Two electrons in FH₂⁹⁺, with neighbouring nuclei 0.6 bohr apart

Nuclei of charges 9, 1 and 1 are fixed in that order on a line, 0.6 bohr apart. In atomic units and in the continuum, an electron has h = −∇²/2 − Σ Zₖ/rₖ. Bound the lowest level E of H = h₁ + h₂ + 1/r₁₂.

Final and intermediate bounds are rounded outwards (lower ones down, upper ones up). Gaps come from the printed bounds.

1. The united atom. Sharing the kinetic energy and the repulsion as 9/11, 1/11, 1/11 makes H an average of ions of charge 11. Their bare ground state has ⟨r₁₂⟩ = 35/176, so Bazley's projection gives E ≥ −121 + min(176/35, 363/8) = −4059/35 ≥ −115.98.

2. The two lowest levels e₁ and e₂ of h. With K = (κ² − ∇²)/2, each 1/rₖ is K/κ on e^(−κrₖ) and at most K/(2κ) on its K-orthogonal complement (Coulomb Sturmians). In K's inner product their normalized overlap is S = (1 + κd)e^(−κd) at distance d. So h's nth level is at least −κ²/2 if Σ Zₖ + λₙ ≤ 2κ, where λₙ is the nth largest eigenvalue of SₖₗZₗ.
At κ = 10.1, S is at most 0.0165 (d = 0.6) and 0.0001 (d = 1.2), and λ₁ is at most the largest row sum with the weights 1, 0.019, 0.01:
nucleus 1: 9 + 0.019·0.0165 + 0.01·0.0001 ≤ 9.001
nucleus 2: 1 + (9.01·0.0165)/0.019 ≤ 8.825
nucleus 3: 1 + (0.019·0.0165 + 9·0.0001)/0.01 ≤ 1.122
As 11 + 9.001 ≤ 2·10.1, e₁ ≥ −10.1²/2 ≥ −51.01.
At κ = 6.07, S, rounded up by less than 0.001, is 0.122 and 0.006, and by interlacing λ₂ is at most the largest absolute row sum after removing nucleus 1:
nuclei 2 and 3: 1 + 0.122 = 1.122
As 11 + 1.122 ≤ 2·6.07, e₂ ≥ −18.43. Without repulsion, E ≥ −2·51.01 = −102.02.

3. Projecting on the unknown orbital. With Δ = e₂ − e₁, the dipole sum rule limits each coordinate's variance in h's ground state to 1/(2Δ), so ⟨r₁₂⟩ ≤ √(3/Δ) for two electrons in it. Bazley's bound 2e₁ + min(√(Δ/3), Δ) rises with both levels, so their lower bounds may stand in.
E ≥ −2·51.01 + min(√(32.58/3), 32.58) ≥ −98.73.

4. A trial state. Put both electrons in e^(−s) at nucleus 1, with s = 8.7r. Its kinetic energy is (1/2)·8.7², its self-repulsion is (5/8)·8.7, and its potential is 8.7·v(s), with v = 1/s − (1/s + 1)e^(−2s).
Charge 9 at the centre: v = 1.
Charge 1 at distance 0.6: s = 5.22 and v ≥ 0.19153.
Charge 1 at distance 1.2: s = 10.44 and v ≥ 0.095785.
So E ≤ 8.7² − 17.4·(9 + 0.19153 + 0.095785) + (5/8)·8.7 ≤ −80.47.

Result: −98.73 ≤ E ≤ −80.47. Relative to the trial state's total binding, 80.47, the gaps are 44.1% (united atom), 26.8% (no repulsion) and 22.7% (sum rule). A Gaussian basis gives e₁ ≈ −43.00 and e₂ ≈ −13.76 (uncertified), with which step 3 would give −82.88. Every triplet lies above −51.01 − 18.43 = −69.44, so at least 11.03 above E.

Second case. Nuclei of charges 9, 1 and 1 are fixed in that order on a line, 0.8 bohr apart.

1. The united atom. As in the last case.

2. The two lowest levels e₁ and e₂ of h.
At κ = 10.1, S is at most 0.0029 (d = 0.8) and 0.0001 (d = 1.6), and λ₁ is at most the largest row sum with the weights 1, 0.01, 0.01:
nucleus 1: 9 + 0.01·0.0029 + 0.01·0.0001 ≤ 9.001
nucleus 2: 1 + (9.01·0.0029)/0.01 ≤ 3.613
nucleus 3: 1 + (0.01·0.0029 + 9·0.0001)/0.01 ≤ 1.093
As 11 + 9.001 ≤ 2·10.1, e₁ ≥ −10.1²/2 ≥ −51.01.
At κ = 6.03, S, rounded up by less than 0.001, is 0.047 and 0.001, and by interlacing λ₂ is at most the largest absolute row sum after removing nucleus 1:
nuclei 2 and 3: 1 + 0.047 = 1.047
As 11 + 1.047 ≤ 2·6.03, e₂ ≥ −18.19. Without repulsion, E ≥ −2·51.01 = −102.02.

3. Projecting on the unknown orbital.
E ≥ −2·51.01 + min(√(32.82/3), 32.82) ≥ −98.72.

4. A trial state. Put both electrons in e^(−s) at nucleus 1, with s = 8.7r. Its kinetic energy is (1/2)·8.7², its self-repulsion is (5/8)·8.7, and its potential is 8.7·v(s), with v = 1/s − (1/s + 1)e^(−2s).
Charge 9 at the centre: v = 1.
Charge 1 at distance 0.8: s = 6.96 and v ≥ 0.14367.
Charge 1 at distance 1.6: s = 13.92 and v ≥ 0.071839.
So E ≤ 8.7² − 17.4·(9 + 0.14367 + 0.071839) + (5/8)·8.7 ≤ −79.22.

Result: −98.72 ≤ E ≤ −79.22. Relative to the trial state's total binding, 79.22, the gaps are 46.4% (united atom), 28.8% (no repulsion) and 24.6% (sum rule). A Gaussian basis gives e₁ ≈ −42.38 and e₂ ≈ −12.82 (uncertified), with which step 3 would give −81.62. Every triplet lies above −51.01 − 18.19 = −69.2, so at least 10.02 above E.

Third case. Nuclei of charges 9, 1 and 1 are fixed in that order on a line, 1.1 bohr apart.

1. The united atom. As in the last case.

2. The two lowest levels e₁ and e₂ of h.
At κ = 10.1, S is at most 0.0002 (d = 1.1) and 0.0001 (d = 2.2), and λ₁ is at most the largest row sum with the weights 1, 0.01, 0.01:
nucleus 1: 9 + 0.01·0.0002 + 0.01·0.0001 ≤ 9.001
nucleus 2: 1 + (9.01·0.0002)/0.01 ≤ 1.181
nucleus 3: 1 + (0.01·0.0002 + 9·0.0001)/0.01 ≤ 1.091
As 11 + 9.001 ≤ 2·10.1, e₁ ≥ −10.1²/2 ≥ −51.01.
At κ = 6.01, S, rounded up by less than 0.001, is 0.011 and 0.001, and by interlacing λ₂ is at most the largest absolute row sum after removing nucleus 1:
nuclei 2 and 3: 1 + 0.011 = 1.011
As 11 + 1.011 ≤ 2·6.01, e₂ ≥ −18.07. Without repulsion, E ≥ −2·51.01 = −102.02.

3. Projecting on the unknown orbital.
E ≥ −2·51.01 + min(√(32.94/3), 32.94) ≥ −98.71.

4. A trial state. Put both electrons in e^(−s) at nucleus 1, with s = 8.7r. Its kinetic energy is (1/2)·8.7², its self-repulsion is (5/8)·8.7, and its potential is 8.7·v(s), with v = 1/s − (1/s + 1)e^(−2s).
Charge 9 at the centre: v = 1.
Charge 1 at distance 1.1: s = 9.57 and v ≥ 0.10449.
Charge 1 at distance 2.2: s = 19.14 and v ≥ 0.052246.
So E ≤ 8.7² − 17.4·(9 + 0.10449 + 0.052246) + (5/8)·8.7 ≤ −78.19.

Result: −98.71 ≤ E ≤ −78.19. Relative to the trial state's total binding, 78.19, the gaps are 48.3% (united atom), 30.5% (no repulsion) and 26.2% (sum rule). A Gaussian basis gives e₁ ≈ −41.86 and e₂ ≈ −11.94 (uncertified), with which step 3 would give −80.56. Every triplet lies above −51.01 − 18.07 = −69.08, so at least 9.11 above E.